Free energy of a lattice gas with plaquette interactions

Each site of the infinite square lattice is empty (0) or occupied (1). Every 2×2 block has Boltzmann weight 2 with no particle, one particle or four particles; 1 with just a diagonal pair or three particles; and is otherwise forbidden. Bound κ = lim Z^(1/N), where Z sums these weights on a rectangle of N sites with free boundaries. The free energy per site is −kT ln κ.

Bounds are rounded outwards (lower ones down, upper ones up). Gaps and percentages come from the printed numbers.

Let λₙ and μₙ be the growth factors of Z per row on an open strip and on a cylinder, with rows of n sites. Building Z column by column instead uses a matrix S that is symmetric, because the weights are mirror symmetric. Rayleigh's principle for S, with half of a strip as trial vector, gives κ^(n−m) ≥ λₙ/λₘ for odd m < n, and tr Sⁿ gives κⁿ ≤ μₙ for even n (Calkin–Wilf).

Each growth factor is the top eigenvalue of a transfer matrix T. Rows equivalent under spatial symmetry form one class. Entry (i, j) sums the weights of all rows of class j that can follow one of class i. Rows that are forbidden, or that nothing can follow, are left out.

Strip of 1, on 0, 1: T = [1 1; 1 1], so λ₁ = 2.
Strip of 2, on 00, 01, 11: T = [2 4 0; 2 1 1; 0 2 2] has the characteristic factor x² − 3x − 8, so λ₂ = (3 + √41)/2 ≈ 4.7016.
Cylinder of 2, joined both ways round, on 00, 01, 11: T = [4 8 0; 4 1 1; 0 2 4] has the characteristic factor x² − 5x − 30, so μ₂ = (5 + √145)/2 ≈ 8.5208.
Strip of 3, on 000, 001, 010, 011, 101, 111: T = [4 8 4 0 4 0; 4 4 2 2 0 0; 4 4 0 0 1 1; 0 2 0 1 1 2; 4 0 1 2 0 1; 0 0 1 4 1 4] maps (58, 36, 32, 10, 23, 11) to (740, 460, 410, 127, 295, 139), so 139/11 ≤ λ₃ ≤ 295/23. Numerically, λ₃ ≈ 12.773.
Cylinder of 3, on 000, 001, 011, 111: T = [8 24 0 0; 8 8 0 0; 0 0 2 2; 0 0 6 8] has the characteristic factor x² − 16x − 128, so μ₃ = 8 + 8√3 ≈ 21.856.
Strip of 4, on 0000, 0001, 0010, 0011, 0101, 0110, 0111, 1001, 1011, 1111: T = [8 16 16 0 16 0 0 8 0 0; 8 8 12 4 4 0 0 0 4 0; 8 12 4 0 2 0 2 4 0 0; 0 4 0 0 2 2 4 4 0 0; 8 4 2 2 1 0 1 0 1 1; 0 0 0 4 0 0 0 0 2 2; 0 0 2 4 1 0 2 0 3 4; 8 0 8 8 0 0 0 0 0 0; 0 4 0 0 1 1 3 0 1 2; 0 0 0 0 2 2 8 0 4 8] maps (75, 46, 42, 11, 26, 2, 6, 29, 7, 5) to (2656, 1648, 1500, 380, 934, 68, 207, 1024, 247, 172), so 68/2 ≤ λ₄ ≤ 934/26. Numerically, λ₄ ≈ 35.608.
Cylinder of 4, on 0000, 0001, 0011, 0101, 0111, 1111: T = [16 64 0 32 0 0; 16 32 0 4 4 0; 0 0 8 0 0 0; 16 8 0 1 2 1; 0 4 0 1 5 4; 0 0 0 2 16 16] has the characteristic factor x⁵ − 70x⁴ + 17x³ + 30266x² − 211136x + 72192, so μ₄ ≈ 62.930.

Each eigenvalue lies between a Rayleigh quotient and the largest ratio (Tv)ᵢ/vᵢ of a positive vector (Collatz–Wielandt), and what follows uses those enclosures unrounded, or the exact values. The table skips some odd n, takes the best m, and gives the least gap so far in ln κ over the estimated entropy, Δ ≈ 0.381 per site.
n | m | κ ≥ | κ ≤ | gap/Δ | time
2 | 1 | 2.3507 | 2.9191 | 57% | <0.01 s
3 | 1 | 2.5271 | – | 38% | <0.01 s
4 | 3 | 2.7877 | 2.8166 | 2.7% | <0.01 s
5 | 3 | 2.8001 | – | 1.5% | <0.01 s
6 | 5 | 2.8117 | 2.8131 | 0.13% | <0.01 s
8 | 7 | 2.812734 | 2.812832 | 0.0091% | <0.01 s
10 | 9 | 2.8128096 | 2.8128187 | 0.00085% | <0.01 s
12 | 11 | 2.81281678 | 2.81281768 | 8.4×10⁻⁵% | 0.02 s
14 | 13 | 2.812817515 | 2.812817606 | 8.5×10⁻⁶% | 0.1 s
16 | 15 | 2.8128175900 | 2.8128175992 | 8.6×10⁻⁷% | 0.6 s

Parity matters here: λ₇/λ₆ = 2.81301 exceeds κ and μ₃^(1/3) = 2.796 is below κ. In ln κ, the row n = 4 lies 2.4% of Δ below the best lower bound and 0.35% above the best upper one, whereas the naive λ₄^(1/4) = 2.443 lies 37% below the lower.

Altogether 1.0341866820 ≤ ln κ ≤ 1.0341866854. Averaging each interaction independently, like Pauling, gives κ ≈ 2 × 9/8 = 2.2500, whose logarithm lies 59% of Δ below the lower bound.